Which of P, Q, G, T1 and T2 are needed: 6 electrons in 6 orbitals of formaldonitrone with its N–O bond stretched to 2.35 Å

Formaldonitrone (CH₃NO, SMILES C=[NH+][O-]), with its N–O bond stretched from 1.24 to 2.35 Å. It lies in the xy plane. Bond lengths in Å: C–N 1.29; N–H6 1.04. We keep 6 electrons in 6 localized RHF/def2-SVP orbitals, and freeze the other 18. Filled in the mean field: 1 = σ(N–H6), 2 = sp(N), 3 = πz(C–N). Empty: 4 = p(O), 5 = πz*(C–N), 6 = σ*(N–H6).

H = Σ h_pq E_pq + ½ Σ (pq|rs)(E_pq E_rs − δ_qr E_ps), where E_pq = a_p†a_q + b_p†b_q, and a and b annihilate up and down electrons. Our bounds are for this finite model, defined by these rounded integrals, with h_pq = h_qp, (pq|rs) = (qp|rs) = (rs|pq) and all others zero. Repulsion integrals under 6 were replaced by their mean field. All energies are in millihartree.
h11 = −3412, h22 = −3159, h33 = −2730, h44 = −1365, h55 = −2351, h66 = −2374, h12 = −186, h14 = 37, h16 = −484, h24 = −352, h26 = −37, h35 = 581, h46 = −4
(11|11) = 763, (11|22) = 503, (11|33) = 446, (11|44) = 222, (11|55) = 428, (11|66) = 674, (22|22) = 720, (22|33) = 467, (22|44) = 322, (22|55) = 456, (22|66) = 483, (33|33) = 500, (33|44) = 214, (33|55) = 499, (33|66) = 415, (44|44) = 770, (44|55) = 207, (44|66) = 215, (55|55) = 535, (55|66) = 401, (66|66) = 660
(12|12) = 30, (13|13) = 25, (15|15) = 23, (16|16) = 168, (23|23) = 34, (24|24) = 43, (25|25) = 36, (26|26) = 30, (35|35) = 152, (36|36) = 13, (56|56) = 15
(11|12) = 28, (11|14) = −16, (11|16) = 54, (11|24) = 72, (11|26) = 37, (11|35) = −139, (22|12) = 30, (22|16) = 136, (22|24) = 96, (22|35) = −155, (33|14) = −10, (33|16) = 98, (33|24) = 63, (33|26) = −8, (33|35) = −49, (33|46) = −7, (44|14) = 22, (44|16) = 30, (44|24) = −85, (44|35) = −41, (55|12) = 6, (55|14) = −9, (55|16) = 100, (55|24) = 63, (55|35) = −9, (55|46) = −7, (66|12) = 17, (66|14) = −14, (66|16) = 17, (66|24) = 69, (66|26) = 30, (66|35) = −127
(12|14) = 7, (12|16) = 14, (12|26) = 24, (12|35) = −18, (12|46) = 6, (13|15) = −23, (13|23) = 12, (13|25) = −14, (13|36) = 15, (13|56) = −16, (15|23) = −14, (15|25) = 16, (15|36) = −14, (15|56) = 17, (16|24) = 30, (16|26) = −7, (16|35) = −55, (16|46) = −7, (23|25) = −34, (23|34) = 7, (23|36) = 6, (23|45) = −7, (23|56) = −9, (24|35) = −30, (25|34) = −7, (25|36) = −8, (25|45) = 8, (25|56) = 11, (26|35) = −10, (26|46) = 8, (36|56) = −14

We want the energy E of the lowest singlet to within 1.5. In which order should the standard conditions be added, and which make others redundant? The variational 2-RDM (two-electron reduced density matrix) lower bound, or bootstrap, is a semidefinite program. Its unknowns are the one- and two-body moments (expectation values), and it minimizes ⟨H⟩ under conditions that the true state meets. The moments that it finds, the minimizer, need not be those of any state. They can be taken real, and averaged over spin rotations and the changes of orbitals' signs that leave H unchanged. They obey the sum rules ⟨N⟩ = 6, ⟨E_pq N⟩ = 6⟨E_pq⟩ and ⟨S²⟩ = 0, with ⟨b_p†a_q S₊⟩ = 0 since S₊ = Σ a_p†b_p annihilates a singlet. The usual conditions are ⟨O†O⟩ ≥ 0 for every O that removes two electrons (the P condition), adds two (Q) or moves one (G), and each splits into a singlet and a triplet block by the spin of O. We start with Q alone. We leave aside doublet T2, which is by far the largest block. At each step we try several further conditions, and keep the cheapest that meets the target, or else the cheapest that gains at least three quarters as much as the best.

For orbital 1, say, α1 = a1†a1, β1 = b1†b1, α1′ = 1 − α1, n1 = E11, m1 = 2 − n1, S1 is its spin, and z1, s1 and d1 project on zero, single and double occupation. A configuration lists the number of electrons in each orbital. The upper bound comes from a truncated configuration-interaction (CI) trial state, here multireference CISD (up to two electrons moved from 222000 or 220020), at −11192.720. Its main configurations, with their weights rounded down, are 222000 94.1%, 220020 3.9%, 022002 0.77%, 121011 0.26%, 211110 0.24%, 212100 0.13%. We build several such states with the help of full CI, which is affordable here, and pick one with a small error. Full CI also guides the search, by showing how much is left to gain. Numbers are computed in floating point unless they are called proved. Proved bounds are rounded outwards. Unproved energies and gains can be off by 1 in their last digit, as we round them so that they add up. Working uses the printed numbers, an expectation value given without working uses the unrounded moments, and a 0 may be a small number rounded.

Step 1. Q alone gives −13575.752, which leaves a gap of 2383.032. We show a few of the moments, rounded, in units of 10⁻³. We mostly pick ones that differ a lot from the trial state's, or that a test below depends on.
moment | meaning | trial state | minimizer
d4 | p(O) doubly occupied | 1 | −1923
d6 | σ*(N–H6) doubly occupied | 9 | −1912
n5 | electrons in πz*(C–N) | 88 | 2000
n4n6 | electrons in p(O) times electrons in σ*(N–H6) | 1 | 6557
S4·S6 | spin correlation of p(O) and σ*(N–H6) | 0 | −2134
E42 | an electron from sp(N) to p(O) | −49 | 448
E61 | an electron from σ(N–H6) to σ*(N–H6) | 2 | −496
Against the trial state, the minimizer changes the terms of H that move no electrons by −2166.29. Among the others, it saves most on moving an electron from sp(N) to p(O) (−156.28), then an electron from σ(N–H6) to σ*(N–H6) (−82.55).

To find the numbered tests, we scan thousands of simple inequalities at the minimizer, and pick a few that it breaks, favouring short ones with a large estimated gain.

(1) This tests a diagonal element of P on p(O), with u = a4b4.
⟨u†u⟩ = ⟨α4β4⟩ = −1923, which is impossible. The trial state gives 0.9.

(2) An odd number of electrons in σ(N–H6), p(O) and σ*(N–H6) leaves a net spin. With Y = m1 + n4 − n6 − 1 and T = S1 + S4 + S6, Y + 2Tz is odd, so its square is at least 1, and averaging over rotations gives 3Y² + 4T² ≥ 3.
⟨Y²⟩ = ⟨1 − m1 − n4 + 3 n6 + 2 z1 + 2 d4 + 2 d6 + 2 m1n4 − 2 m1n6 − 2 n4n6⟩ = 1000 − 92 − (−924) + 3(−912) + 2(0) + 2(−1923) + 2(−1912) + 2(−205) − 2(165) − 2(6557) = −22428
⟨T²⟩ = ⟨¾ s1 + ¾ s4 + ¾ s6 + 2 S1·S4 + 2 S1·S6 + 2 S4·S6⟩ = ¾(91) + ¾(2922) + ¾(2911) + 2(−57) + 2(−3) + 2(−2134) = 55
⟨3Y² + 4T² − 3⟩ = 3(−22428) + 4(55) − 3000 = −70064, which is impossible. The trial state gives 21.2.

Erdahl's T1 condition is ⟨O†O + OO†⟩ ≥ 0 for any sum O of products of three annihilators. The three-body terms cancel. T2 is like T1, but for products of a creator followed by two annihilators. Doublet or quartet limits O to that spin.
A condition's cost is its number of Lagrange multipliers: one for an equation or inequality, and r(r + 1)/2 for each spin block with r rows, which makes 2034 for P, Q and G. Its least eigenvalue is that of its matrix at the current minimizer, in the moments' units, with a row for each distinct product of operators. Its gain is the rise in the bound when we add it and solve again.
condition | cost | least eigenvalue | gain
singlet P | 231 | −1997 | 2145.496
triplet P | 120 | −500 | 1141.808
singlet G | 666 | −5993 | 2360.213
triplet G | 666 | −2997 | 2046.023
doublet T1 | 2485 | −1998 | 2322.741
quartet T1 | 210 | −500 | 1141.308
quartet T2 | 4095 | −2997 | 2266.815
We keep singlet P, and the gap falls to 237.536.

Step 2.
moment | meaning | trial state | minimizer
m3 | holes in πz(C–N) | 86 | 305
n5 | electrons in πz*(C–N) | 88 | 310
E53 | an electron from πz(C–N) to πz*(C–N) | 18 | 43
E53n4 | an electron from πz(C–N) to πz*(C–N), times electrons in p(O) | −2 | −1013
E43E54 | electrons from πz(C–N) to p(O) and from p(O) to πz*(C–N) | 0 | 928
With K = n4 + n5 + n6 electrons excited, ⟨K(K − 1)⟩/⟨K⟩ would be 1 for double excitations alone. It is 1.03 in the trial state and 2.35 in the minimizer, whose excitations come in larger bunches.

(3) This tests the amplitude for moving an electron from πz(C–N) to πz*(C–N) with the G operators u = a3†a5, v = α4 and w = b5†b3.
⟨u†u⟩ = ⟨α3′α5⟩ = 153
⟨v†v⟩ = ⟨α4⟩ = 79
⟨w†w⟩ = ⟨β3β5′⟩ = ⟨1 − β3′ − β5 + β3′β5⟩ = 1000 − 153 − 155 + 153 = 845
⟨u†v⟩ = ⟨a5†a3α4⟩ = −324
⟨u†w⟩ = ⟨a5†b5†b3a3⟩ = −305
⟨v†w⟩ = ⟨b5†b3α4⟩ = −183
For O = 3u + 2v + w, ⟨O†O⟩ = 9(153) + 4(79) + 845 + 12(−324) + 6(−305) + 4(−183) = −3912, which is impossible. The trial state gives 170.

(4) This tests the amplitude for moving an electron from πz(C–N) to πz*(C–N) with the T1 operators u = a1a3a4, v = a1a4a5 and w = a3a4a6, writing (u,v) for ⟨u†v + vu†⟩.
(u,u) = ⟨α1α3α4 + α1′α3′α4′⟩ = ⟨α4 + α1′α3′ − α1′α4 − α3′α4⟩ = 79 + 19 − 31 − (−5) = 72
(v,v) = ⟨α1α4α5 + α1′α4′α5′⟩ = ⟨α1′ − α1′α4 − α1′α5 + α4α5⟩ = 52 − 31 − 40 + 2 = −17, which is already impossible
(w,w) = ⟨α3α4α6 + α3′α4′α6′⟩ = ⟨α3′ − α3′α4 − α3′α6 + α4α6⟩ = 153 − (−5) − 56 + 13 = 115
(u,v) = ⟨a5†a3α1′ − a5†a3α4⟩ = 15 − (−324) = 339
(u,w) = ⟨−a6†a1α3′ + a6†a1α4⟩ = −(−42) + 117 = 159
(v,w) = ⟨a3†a6†a5a1⟩ = 31
For O = 2u − 2v − w, (O,O) = 4(72) + 4(−17) + 115 − 8(339) − 4(159) + 4(31) = −2889, which is impossible. The trial state gives 125.

condition | cost | least eigenvalue | gain
triplet P | 120 | −298 | 83.917
singlet G | 666 | −1026 | 229.292
triplet G | 666 | −176 | 92.422
doublet T1 | 2485 | −485 | 213.153
quartet T1 | 210 | −345 | 144.624
quartet T2 | 4095 | −540 | 213.563
We keep singlet G, and the gap falls to 8.244.

Step 3. The unit is now 10⁻⁴.
moment | meaning | trial state | minimizer
d6 | σ*(N–H6) doubly occupied | 88 | 138
m1m3 | holes in σ(N–H6) times holes in πz(C–N) | 45 | 325
m1n5 | holes in σ(N–H6) times electrons in πz*(C–N) | 50 | 360
S1·S6 | spin correlation of σ(N–H6) and σ*(N–H6) | −20 | −33
E61² | a pair from σ(N–H6) to σ*(N–H6) | −1795 | −2205
⟨K(K − 1)⟩/⟨K⟩ is 1.87, against 1.03 in the trial state.

(5) An odd number of electrons in σ(N–H6) leaves a net spin. With Y = m1 − 1 and T = S1 + 2 S6, Y + 2Tz is odd, so 3Y² + 4T² ≥ 3.
⟨Y²⟩ = ⟨1 − m1 + 2 z1⟩ = 10000 − 273 + 2(124) = 9975
⟨T²⟩ = ⟨¾ s1 + 3 s6 + 4 S1·S6⟩ = ¾(24) + 3(−49) + 4(−33) = −261
⟨3Y² + 4T² − 3⟩ = 3(9975) + 4(−261) − 30000 = −1119, which is impossible. The trial state gives 173.

(6) This tests the amplitude for moving two electrons from σ(N–H6) and πz(C–N) to πz*(C–N) and σ*(N–H6) with the T2 operators u = b6†a1a6 and v = b3†a5a6.
(u,u) = ⟨α1α6β6′ + α1′α6′β6⟩ = ⟨α6 − α1′α6 + α1′β6 − α6β6⟩ = 113 − 136 + 113 − 138 = −48, which is already impossible
(v,v) = ⟨β3′α5α6 + β3α5′α6′⟩ = ⟨1 − β3′ − α5 − α6 + β3′α5 + β3′α6 + α5α6⟩ = 10000 − 443 − 460 − 113 + 427 + 88 + 80 = 9579
(u,v) = ⟨−a5†b6†b3a1⟩ = −461
For O = 20u + v, (O,O) = 400(−48) + 9579 + 40(−461) = −28061, which is impossible. The trial state gives 5466.

condition | cost | least eigenvalue | gain
triplet P | 120 | −25 | 0.728
triplet G | 666 | −176 | 3.622
doublet T1 | 2485 | −138 | 6.683
quartet T1 | 210 | −32 | 1.035
quartet T2 | 4095 | −196 | 6.908
The last addition has cut the gain of quartet T1 from 144.624 to 1.035. We keep quartet T2, and the gap falls to 1.336.

That meets the target. Have later blocks made earlier ones redundant? We try without each, as long as one of P, Q and G stays whole to keep the moments bounded.
without | cost saved | gap
singlet P | 231 | 4.805
singlet G | 666 | 23.973
quartet T2 | 4095 | 8.244
The target needs each of these.

T2′ extends T2 by letting each of its two squares add its own single annihilators, on any of the same orbitals, to O.
We are left with singlet Q, triplet Q, singlet P, singlet G and quartet T2, which cost 5343 and leave 1.336. For comparison, P, Q and G leave 4.608, and all nine blocks leave 1.072. Adding all of T2′ to those, at a cost of 30201, would leave 0.500.

For the conditions that we kept, the Lagrange multipliers write H as a constant plus terms with nonnegative expectation values (a sum-of-squares certificate, too long to print). Rounding them and the trial state, checking in exact arithmetic and rounding the result outwards proves −11194.056 ≤ E ≤ −11192.719.
Evaluating the certificate in the trial state shows where the remaining gap is, rounded so as to add up: 0.141 in singlet Q, 0.015 in triplet Q, 0.169 in singlet P, 0.593 in singlet G and 0.418 in quartet T2. Full CI gives −11193.124, so 0.404 of the gap is the trial state's own error.